An electron in an island with two mirror planes and 7 facets

In nm, the crystal is cut out by z ≥ 0, x ≤ 3, y + z ≤ 4 and y + 2z ≤ 7, with their images under sign changes of x and y. Bound the lowest eigenvalue λ of the continuum −∇² with hard walls, and the confinement energy 38.1λ/m meV for an effective mass of m = 0.04 electron masses.

Bounds are rounded outwards (lower ones down, upper ones up). Gaps, percentages and energies in meV come from the printed bounds.

facet | copies | corners | area | distance from (0, 0, 3/2) | copies×area/distance
z = 0 | 1 | (−3, −4, 0), (3, −4, 0), (3, 4, 0), (−3, 4, 0) | 48 | 3/2 | 32
x = 3 | 2 | (3, −4, 0), (3, 4, 0), (3, 1, 3), (3, 0, 7/2), (3, −1, 3) | 31/2 | 3 | 31/3
y + z = 4 | 2 | (−3, 4, 0), (−3, 1, 3), (3, 1, 3), (3, 4, 0) | 18√2 | 5√2/4 | 144/5
y + 2z = 7 | 2 | (−3, 0, 7/2), (3, 0, 7/2), (3, 1, 3), (−3, 1, 3) | 3√5 | 4√5/5 | 15/2

The volume is 24 + 31 + 30 + 8 = 93, and a ball of that volume has a lower level (Faber–Krahn), so λ ≥ 1.249. A trial state that is constant on scaled copies of the surface gives λ ≤ π²Σ(area/distance)/(3×volume) ≈ π²×78.633/(3×93.000), at most 2.782.

The section at height z has the area S = 48 − 12z for 0 ≤ z ≤ 3 and 84 − 24z for 3 ≤ z ≤ 7/2. By Faber–Krahn in the plane it costs at least V = (2.4048255…)²π/S, so the lowest level of −f″ + Vf is a lower bound. With each slab's least V, integrate −f″ + Vf = 1.48f downwards from f(7/2) = 0:

down to z | largest S | V ≥ | −f′/f
3.4 | 2.400 | 7.57 | 10.2
3.2 | 7.200 | 2.52 | 3.45
3 | 12.00 | 1.51 | 2.05
2.8 | 14.40 | 1.26 | 1.42
2.6 | 16.80 | 1.08 | 1.04
2.4 | 19.20 | 0.946 | 0.772
2.2 | 21.60 | 0.841 | 0.557
2 | 24.00 | 0.757 | 0.369
1.8 | 26.40 | 0.688 | 0.195
1.6 | 28.80 | 0.630 | 0.022
1.4 | 31.20 | 0.582 | −0.159
1.2 | 33.60 | 0.540 | −0.361
1 | 36.00 | 0.504 | −0.603
0.8 | 38.40 | 0.473 | −0.920
0.6 | 40.80 | 0.445 | −1.39
0.4 | 43.20 | 0.420 | −2.23
0.2 | 45.60 | 0.398 | −4.49
0 | 48.00 | 0.378 | −53

With no node, λ ≥ 1.48. Among states even under x → −x and y → −y, Liu's Crouzeix–Raviart bound (10659 faces) puts the first two levels above 1.66 and 3.25. Given the second, Lehmann–Goerisch turns each Ritz upper bound into a lower one, here with polynomials on 59 tetrahedra:

degree | functions | lower | upper | gap/upper | time
2 | 66 | 1.77 | 1.93 | 8.3% | 20 ms
3 | 236 | 1.8521 | 1.8560 | 0.21% | 40 ms
4 | 576 | 1.85411 | 1.85452 | 0.022% | 80 ms
6 | 2002 | 1.854335 | 1.854374 | 0.0021% | 0.3 s

With 1.854335 ≤ λ ≤ 1.854374, the energy is 1766.25 to 1766.30 meV, of which Faber–Krahn proves 67% and the slices 80%. The lowest level that is odd under x → −x lies in [2.6757, 2.6774], by the same method, so it is 782.3 to 784.0 meV higher. The lowest level that is odd under y → −y lies in [3.3569, 3.3625], by the same method, so it is 1431.1 to 1436.6 meV higher.